Rabi-coupled bosons on the two-sublattice square lattice at filling 1

Each site of the infinite two-sublattice square lattice (A and B sites alternate as on a chessboard) holds any number of bosons a and b, with n = n_a + n_b. An A site (1/2 of all) has 4 neighbours, and a B site has 4 neighbours.
H = −Σ_⟨ij⟩ K_ij + Σ u_i, with K_ij = a_i†a_j + b_i†b_j + h.c. and u = 2n_a(n_a − 1) + 2n_b(n_b − 1) − 2n_a n_b − (a†b + b†a), to which B sites add n.
Bound e, the lowest energy per site at mean density ⟨n⟩ = 1.

Bounds and percentage ranges are rounded outwards (lower ends down, upper ends up). Gaps and other percentages come from the printed numbers.

Anderson's bound writes H as a sum of overlapping cluster Hamiltonians h, each at least its lowest level. A chemical potential handles the density: replacing u by v = u + 4.1n shifts e by 4.1. Each h conserves N = Σ n, so small N can be diagonalized (levels at or near the minimum are rounded down, to certified floors). For the tail of large N, h is bounded by a sum of one-site floors, since ±K_ij ≤ n_i + n_j, and minimizing over the composition, with a†b + b†a ≤ n, gives u ≥ ½n² − 3n before the shift on B.
A bond, from A to B, has h = −K₁₂ + ¼v₁ + ¼v₂. For N = 0…5 the lowest levels are 0, −0.108, −0.237, −0.233, −0.153, 0.047, and none is below 0.350 from there to N = 9. For whole n the floor is 0.125n² − 0.725n ≥ 0.6n − 3.5 on A and 0.125n² − 0.475n ≥ 0.6n − 2.3 on B, so h ≥ 0.6N − 5.8, which is at least 0.2 from N = 10 on. So e ≥ −4.1 + 2 × (−0.237) ≥ −4.574.

Trial states bound e from above. The best Gutzwiller product of one-site states that was found has probabilities P(0), P(1), … ≈ 0.301, 0.383, 0.228, 0.072, 0.014, 0.002, <0.001, … with |⟨a⟩| = 0.73 and |⟨b⟩| = 0.73 on A, and 0.399, 0.380, 0.170, 0.043, 0.007, 0.001, <0.001, … with |⟨a⟩| = 0.65 and |⟨b⟩| = 0.65 on B. From its unrounded amplitudes, on-site energy −0.477 and hopping −3.832 give e ≤ −4.309. Products of clusters of 2 sites, holding 1/4 of the bonds, give −4.314.

In the table, a cluster's bonds first have equal weights within a class, each with its share of its ends. Then each u, n and bond gets its own weight. The chemical potential is optimized for every entry. Sectors up to the listed N are certified one by one, on symmetric states, which hold the lowest level by Perron–Frobenius. Gaps from the reweighted bounds to −4.314 are relative to T = 3.83, the size of the hopping energy in the cluster product.
clusters | sites | N ≤ | states in the largest sector | e ≥ (equal) | e ≥ (reweighted) | gap | seconds
bonds | 2 | 18 | 1330 | −4.574 | −4.574 | 6.8% | 0.3
pairs of adjacent bonds | 3, 3 | 16 | 10317 | −4.464 | −4.457 | 3.7% | 3
4-rings | 4 | 20 | 230230 | −4.425 | −4.425 | 2.9% | 55

At the optimum the 4-site cluster has N = 4. Thus −4.425 ≤ e ≤ −4.314, and the Gutzwiller bound is too high by 0.13% to 3.1% of T.

With the hopping scaled by s, using reweighted bonds:
s | e ≥ | Gutzwiller e ≤
1/4 | −1.760 | −1.584
1/2 | −2.641 | −2.435
3/4 | −3.597 | −3.359
5/4 | −5.561 | −5.272
3/2 | −6.551 | −6.244
2 | −8.539 | −8.203
As e is concave in s, the true hopping energy at s = 1 is at least (−8.539 + 4.314)/1 = −4.225 and at most (−4.314 + 1.76)/0.75 < −3.405.